Three different atoms in a one-dimensional trap

Atoms A, B and C of masses 1, 1 and 1 move on a continuous line, each in a harmonic trap with ħ = ω = 1. Pairs repel by gδ(x − x′), with g(AB) = 3, g(AC) = 10 and g(BC) = 1. E is the lowest level of odd parity of the internal motion, without the centre of mass's ½.

Bounds are rounded outwards (lower ones down, upper ones up); a tiny safety margin can shift even round values. Gaps come from the printed numbers.

In mass-scaled coordinates this is a plane oscillator, where a pair of reduced mass μ makes a δ line of strength γ = g√μ: 3√(1/2) = 2.1213 for AB, 10√(1/2) = 7.0711 for AC and 1√(1/2) = 0.70711 for BC. Each ordering fills a wedge of angle φ, with cos²φ = (1/2) × (1/2)/1² = 1/4 (60.00°) for BAC, cos²φ = (1/2) × (1/2)/1² = 1/4 (60.00°) for ABC and cos²φ = (1/2) × (1/2)/1² = 1/4 (60.00°) for ACB. Free levels are 2, 2, 4, 4, 4, 4, 6, 6, …, and hard cores on all three pairs give 1 + 180°/60.00° in BAC, so 2 ≤ E ≤ 4.

In the free states with (1, 0) and (0, 1) quanta along and across AB, √π V = 2.1213 × [[1, 0], [0, 0]] + 7.0711 × [[1/4, 0.4330], [0.4330, 3/4]] + 0.70711 × [[1/4, −0.4330], [−0.4330, 3/4]] ≈ [[4.066, 2.756], [2.756, 5.834]], with eigenvalues 2.056 and 7.844, so first order estimates 2 + 2.056/√π = 3.160.

Weinstein weakens each line by letting it act on only n Hermite modes. With G their free resolvent, each negative eigenvalue of 1/γ + G(ε) is a level lifted above ε. Take ε = 2.69 and the mode x exp(−x²/2), which leaves 1.19 for the motion across. On one line G = Γ(−0.345)/2Γ(0.155) = −0.3317. Between lines whose directions differ by θ, √π G = Σⱼ C(2j, j) 4⁻ʲ cos²ʲ⁻¹θ (cos²θ − 2j sin²θ)/(2j + 2 − ε):
AB and AC, θ = 60.00°: √(1/4) × [−1/0.69 − (5/8)/1.31 − (33/128)/3.31 − (85/1024)/5.31 − 0.0246/7.31 + …], so the whole series gives G = −0.5710
AB and BC, θ = 60.00°: √(1/4) × [−1/0.69 − (5/8)/1.31 − (33/128)/3.31 − (85/1024)/5.31 − 0.0246/7.31 + …], so G = −0.5710
AC and BC, θ = 180° − 60.00°: −√(1/4) × [−1/0.69 − (5/8)/1.31 − (33/128)/3.31 − (85/1024)/5.31 − 0.0246/7.31 + …], so G = 0.5710.
On AB, AC and BC, 1/γ + G = [[0.4714 − 0.3317, −0.5710, −0.5710], [−0.5710, 0.1414 − 0.3317, 0.5710], [−0.5710, 0.5710, 1.4142 − 0.3317]], with eigenvalues −0.631, −0.0068 and 1.67. Of two free levels under 2.69, none can stay, so E ≥ 2.69. At 2.74, [[0.205, −0.549, −0.549], [−0.549, −0.125, 0.549], [−0.549, 0.549, 1.148]] lifts one of two, too few.

Rayleigh–Ritz with polynomials in each wedge's polar coordinates gives upper bounds. Gaps are relative to the shift from 2, about 0.703.
n | trial functions | lower | upper | gap | time
1 | 6 | 2.69 | 2.82 | 18% | 0.11 s
2 | 18 | 2.7015 | 2.7037 | 0.31% | 0.12 s
4 | 60 | 2.70245 | 2.70265 | 0.028% | 0.13 s
8 | 126 | 2.702598 | 2.702631 | 0.0047% | 0.23 s
16 | 270 | 2.7026233 | 2.7026294 | 0.00087% | 0.41 s
32 | 432 | 2.7026281 | 2.7026294 | 0.00018% | 0.98 s
So 2.7026281 ≤ E ≤ 2.7026294. Eight modes give 2.197 without AB (whose trial ⟨V⟩ is 0.146), 2.184 without AC (whose trial ⟨V⟩ is 0.014) and 2.327 without BC (whose trial ⟨V⟩ is 0.287).

The same methods enclose the other low levels of this symmetry.
level | free | bounds (lower at n = 8) | all cores hard
second | 2 | [3.352787, 3.352859] | 1 + 180°/60.00° ≈ 4.000 in ABC
third | 4 | [4.000000, 4.000001] | 1 + 180°/60.00° ≈ 4.000 in ACB
fourth | 4 | [4.630704, 4.630798] | 3 + 180°/60.00° ≈ 6.000 in BAC
fifth | 4 | [5.26335, 5.26363] | 3 + 180°/60.00° ≈ 6.000 in ABC
sixth | 4 | [5.404914, 5.404940] | 3 + 180°/60.00° ≈ 6.000 in ACB

Scaling all couplings:
g(AB), g(AC), g(BC) | lower at n = 16 | upper
0.3, 1, 0.1 | 2.1083273 | 2.1083274
1.5, 5, 0.5 | 2.4326817 | 2.4326837
6, 20, 2 | 3.041246 | 3.041259
30, 100, 10 | 3.716561 | 3.716575